A Jastrow factor for the transverse-field Ising model on an infinite decorated chain of four sites per cell

Each site has a spin ½ with Pauli matrices X, Y, Z, and a string is a product of these. H is the sum of h over all shifts of the site numbers by multiples of 4. Enclose the ground-state energy per cell, e₀, for
  (a) h = −Z₁Z₂ + 3Z₁Z₄ + 3Z₂Z₃ − Z₃Z₅ − 2X₁ − 4X₂ − 4X₃ − 4X₄
  (b) h = −Z₁Z₂ − Z₁Z₄ − Z₂Z₃ − Z₃Z₅ − 4X₁ − 4X₂ − 4X₃ − 4X₄
  (c) h = −2Z₁Z₂ − Z₁Z₄ − Z₂Z₃ − Z₃Z₅ − X₁ − X₂ − 2X₃ − X₄

Bounds are rounded outwards (lower ones down, upper ones up). Percentages come from the rounded numbers as printed.

(a) Call a bond broken if its ZZ term is positive, and let ψ be the product of a factor x for each broken bond. No off-diagonal element of H is positive, so the least value of Hψ/ψ is a lower bound (Barta). Flipping a spin multiplies ψ by x for each of its bonds that breaks, and by 1/x for each that heals. Divide the size of each ZZ coupling into shares for its first and second site. Then Hψ/ψ is a sum over sites of a field term, the coefficient of X times those factors, and a bond term, the shares of the broken bonds minus those of the others. Each site can be minimized separately. Take
bond | x | shares of its two sites
1–2 | 7/8 | 1/4, 3/4
1–4 | 3/5 | 1, 2
2–3 | 2/3 | 3/2, 3/2
3–5 | 7/8 | 3/4, 1/4
Each line names a site's bonds, up to shifts, and gives its field term plus its bond term for every pattern, in binary order with 1 for broken (00, 01, 10, 11 for two bonds):
  site 1 (3–5, 1–2, 1–4), x = (7/8, 7/8, 3/5), shares (1/4, 1/4, 1): −147/160 − 3/2, −245/96 + 1/2, −6/5 − 1, −10/3 + 1, −6/5 − 1, −10/3 + 1, −384/245 − 1/2, −640/147 + 3/2; least −839/294
  site 2 (1–2, 2–3), x = (7/8, 2/3), shares (3/4, 3/2): −7/3 − 9/4, −21/4 + 3/4, −64/21 − 3/4, −48/7 + 9/4; least −129/28
  site 3 (2–3, 3–5), x = (2/3, 7/8), shares (3/2, 3/4): −7/3 − 9/4, −64/21 − 3/4, −21/4 + 3/4, −48/7 + 9/4; least −129/28
  site 4 (1–4), x = (3/5), shares (2): −12/5 − 2, −20/3 + 2; least −14/3
So e₀ ≥ −839/294 − 129/28 − 129/28 − 14/3 = −820/49 ≥ −16.7347.

For an upper bound, take these blocks side by side (unnormalized, with Z = 1 on ↑), repeated every four sites:
  2|↑↑⟩ + 3|↑↓⟩ + 3|↓↑⟩ + 2|↓↓⟩ on sites 1 and 4, with ⟨X₁⟩ = ⟨X₄⟩ = 12/13, ⟨Z₁⟩ = 0, ⟨Z₁Z₄⟩ = −5/13
  2|↑↑⟩ + 3|↑↓⟩ + 3|↓↑⟩ + 2|↓↓⟩ on sites 2 and 3, with ⟨X₂⟩ = ⟨X₃⟩ = 12/13, ⟨Z₂⟩ = ⟨Z₃⟩ = 0, ⟨Z₂Z₃⟩ = −5/13
A term's mean is the product of its parts' means in the blocks. This gives ⟨h⟩ = 3·(−5/13) + 3·(−5/13) − 2·(12/13) − 4·(12/13) − 4·(12/13) − 4·(12/13) = −198/13 ≤ −15.2307.

Hence −16.7347 ≤ e₀ ≤ −15.2307, a gap of 9.9% of the trial energy's depth below the spectrum's mean (at 0). A ring of 12 sites gives −15.447 (uncertified).

(b) Take
bond | x | shares of its two sites
1–2 | 7/8 | 1/2, 1/2
1–4 | 7/8 | 1/2, 1/2
2–3 | 7/8 | 1/2, 1/2
3–5 | 7/8 | 1/2, 1/2
The site terms are
  site 1 (3–5, 1–2, 1–4), x = (7/8, 7/8, 7/8), shares (1/2, 1/2, 1/2): −343/128 − 3/2, −7/2 − 1/2, −7/2 − 1/2, −32/7 + 1/2, −7/2 − 1/2, −32/7 + 1/2, −32/7 + 1/2, −2048/343 + 3/2; least −3067/686
  sites 2 (1–2, 2–3) and 3 (2–3, 3–5), x = (7/8, 7/8), shares (1/2, 1/2): −49/16 − 1, −4, −4, −256/49 + 1; least −207/49
  site 4 (1–4), x = (7/8), shares (1/2): −7/2 − 1/2, −32/7 + 1/2; least −57/14
So e₀ ≥ −3067/686 − 207/49 − 207/49 − 57/14 = −5828/343 ≥ −16.9913.

For an upper bound, take these blocks side by side, repeated every four sites:
  7|↑↑⟩ + 6|↑↓⟩ + 6|↓↑⟩ + 7|↓↓⟩ on sites 1 and 4, with ⟨X₁⟩ = ⟨X₄⟩ = 84/85, ⟨Z₁⟩ = 0, ⟨Z₁Z₄⟩ = 13/85
  7|↑↑⟩ + 6|↑↓⟩ + 6|↓↑⟩ + 7|↓↓⟩ on sites 2 and 3, with ⟨X₂⟩ = ⟨X₃⟩ = 84/85, ⟨Z₂⟩ = ⟨Z₃⟩ = 0, ⟨Z₂Z₃⟩ = 13/85
This gives ⟨h⟩ = −13/85 − 13/85 − 4·(84/85) − 4·(84/85) − 4·(84/85) − 4·(84/85) = −274/17 ≤ −16.1176.

Hence −16.9913 ≤ e₀ ≤ −16.1176, a gap of 5.4% of the trial energy's depth below the spectrum's mean (at 0). A ring of 12 sites gives −16.251.

(c) Take
bond | x | shares of its two sites
1–2 | 3/5 | 1, 1
1–4 | 3/5 | 1/2, 1/2
2–3 | 2/3 | 1/4, 3/4
3–5 | 3/4 | 3/4, 1/4
The site terms are
  site 1 (3–5, 1–2, 1–4), x = (3/4, 3/5, 3/5), shares (1/4, 1, 1/2): −27/100 − 7/4, −3/4 − 3/4, −3/4 + 1/4, −25/12 + 5/4, −12/25 − 5/4, −4/3 − 1/4, −4/3 + 3/4, −100/27 + 7/4; least −101/50
  site 2 (1–2, 2–3), x = (3/5, 2/3), shares (1, 1/4): −2/5 − 5/4, −9/10 − 3/4, −10/9 + 3/4, −5/2 + 5/4; least −33/20
  site 3 (2–3, 3–5), x = (2/3, 3/4), shares (3/4, 3/4): −1 − 3/2, −16/9, −9/4, −4 + 3/2; least −5/2
  site 4 (1–4), x = (3/5), shares (1/2): −3/5 − 1/2, −5/3 + 1/2; least −7/6
So e₀ ≥ −101/50 − 33/20 − 5/2 − 7/6 = −2201/300 ≥ −7.3367.

For an upper bound, take these blocks side by side, repeated every four sites:
  |↑↓⟩ + |↓↑⟩ + 6|↓↓⟩ on sites 1 and 2, with ⟨X₁⟩ = ⟨X₂⟩ = 6/19, ⟨Z₁⟩ = ⟨Z₂⟩ = −18/19, ⟨Z₁Z₂⟩ = 17/19
  2|↑⟩ + 5|↓⟩ on site 3, with ⟨X₃⟩ = 20/29, ⟨Z₃⟩ = −21/29
  |↑⟩ + 2|↓⟩ on site 4, with ⟨X₄⟩ = 4/5, ⟨Z₄⟩ = −3/5
This gives ⟨h⟩ = −2·(17/19) − (−18/19)·(−3/5) − (−18/19)·(−21/29) − (−21/29)·(−18/19) − 6/19 − 6/19 − 2·(20/29) − 4/5 = −3604/551 ≤ −6.5408.

Hence −7.3367 ≤ e₀ ≤ −6.5408, a gap of 12% of the trial energy's depth below the spectrum's mean (at 0). A ring of 12 sites gives −6.635.